Stark shift of dichloro(vinyl)silane at 15 kV/cm

Treat dichloro(vinyl)silane (SMILES C=C[SiH](Cl)Cl), with the dihedral H–Si–C–C near 0°, as a rigid rotor with principal axes a, b and c, ignoring nuclear spin and any torsion or inversion (whose tunnelling can average away a component of a real dipole). Its calculated dipole (B3LYP/def2-SVPD) is 2.44 D along the a axis, 0.06 D along the b axis and 0.29 D along the c axis. With no angular momentum about the field, a state is a function of the field's direction n = (x, y, z) in the frame (a, b, c). In GHz, with its rounded rotational constants, a coupling of 0.5034 per D·kV/cm and L = −i n×∇ on the unit sphere,

H = 2.36 L_x² + 2.02 L_y² + 1.17 L_z² − 18.4x − 0.5y − 2.2z.

Bound its lowest eigenvalue E, and how well 15 kV/cm orients the dipole. All claims are about this model, not about experiment.

Bounds, including derived ones and any figure marked "at least", are rounded outwards (lower ones down, upper ones up), and the field term's minimum is rounded down. Gaps and percentages come from the printed bounds.

The field term alone gives E ≥ −18.5378. To use the kinetic energy, take Barta's bound E ≥ min Hψ/ψ with ψ = exp(k·n). The linear part of this local energy is (3.19k_x − 18.4)x + (3.53k_y − 0.5)y + (4.38k_z − 2.2)z, and the rest is −2.36(n×k)_x² − 2.02(n×k)_y² − 1.17(n×k)_z². Cancelling the linear part, with k ≈ (5.77, 0.142, 0.502), proves E ≥ −67.8, worse than before. The better choice k = (1.92, 0.05, 0.204) has

Hψ/ψ ≈ −12.2752x − 0.3235y − 1.3065z − 0.087x² + 0.2246xy + 1.5824xz − 4.4113y² + 0.0481yz − 7.4524z².

Add 7.539(x² + y² + z² − 1), which is zero, and complete the squares:

7.452(x + 0.01507y + 0.1062z − 0.8236)² + 3.126(y + 0.003886z − 0.02215)² + 0.002522(z − 0.5276)² − 12.5963.

Done in exact fractions, this gives E ≥ −12.597.

From above, k = (2.4, 0.06, 0.25) has |⟨n⟩| = coth 2|k| − 1/(2|k|) = 0.7929801, with |k| = 2.413732, and energy (0.7929801/2.413732)(1.595·2.4² + 1.765·0.06² + 2.19·0.25² − 18.4·2.4 − 0.5·0.06 − 2.2·0.25). Hence E ≤ −11.633.

For a convergent ladder, keep the spherical harmonics up to J, and within the rest replace the field term by its minimum, about −18.5378. That lowers H and leaves only shell J + 1 coupled; higher shells lie above 1.17(J + 2)(J + 3) − 18.5378. At J = 0 the coupled levels solve E = −18.4²/[3(−15.35 − E)] − 0.5²/[3(−15.01 − E)] − 2.2²/[3(−14.16 − E)], and the bound is the least of all these.

J | lower | Ritz (upper) | gap/|E| | time
0 | −21 | 0 | 180% | 7 ms
1 | −16.4 | −9.2 | 62% | 6 ms
2 | −12.4 | −11.3 | 9.4% | 6 ms
3 | −11.705 | −11.649 | 0.48% | 7 ms
4 | −11.6793 | −11.6773 | 0.017% | 7 ms
5 | −11.678624 | −11.678584 | 0.00034% | 10 ms
6 | −11.678614 | −11.678612 | 1.7×10⁻⁵% | 10 ms

So the exponentials miss E by 7.9% from below and 0.39% from above, and the ladder passes them at J = 2 and J = 3. Second-order perturbation theory, −(18.4²/3.19 + 0.5²/3.53 + 2.2²/4.38)/3 = −35.8, is too low by at least 24. Harmonic libration about the field, with quanta 6.633 and 8.655, gives half their sum less 18.5378, or −10.89, too high by at least 0.78. Taken alone, the dipole along a gives [−11.585, −11.584], the dipole along b gives [−0.023495, −0.023494] and the dipole along c gives [−0.34831, −0.34830]; their sum is too low by at least 0.27.

E is concave in the field, and its slope against the relative field is −√(18.4² + 0.5² + 2.2²)⟨cos⟩, for the angle between dipole and field. At 14.85 and 15.15 kV/cm it is at least −11.53178 and −11.82565, against at most −11.67861 midway. So (−11.53178 + 11.67861)/0.01 ≤ √(18.4² + 0.5² + 2.2²)⟨cos⟩ ≤ (−11.67861 + 11.82565)/0.01, and for dichloro(vinyl)silane ⟨cos⟩ lies in [0.7920, 0.7932]. The last Ritz state has ⟨n⟩ = (0.788, 0.021, 0.081), uncertified, for a dipole along (0.993, 0.027, 0.119). The next eigenvalue of this H, 3.19 above E without a field, lies in [−4.100561, −4.100548] by the last row's matrices, which is 7.57805 to 7.57807 above it.

Gaps and ratios use the printed bounds unless stated. Intermediate decimals and uncertified values are each rounded from full precision. The comparisons with E use the table's best bounds, which are tighter than the worked exponentials'.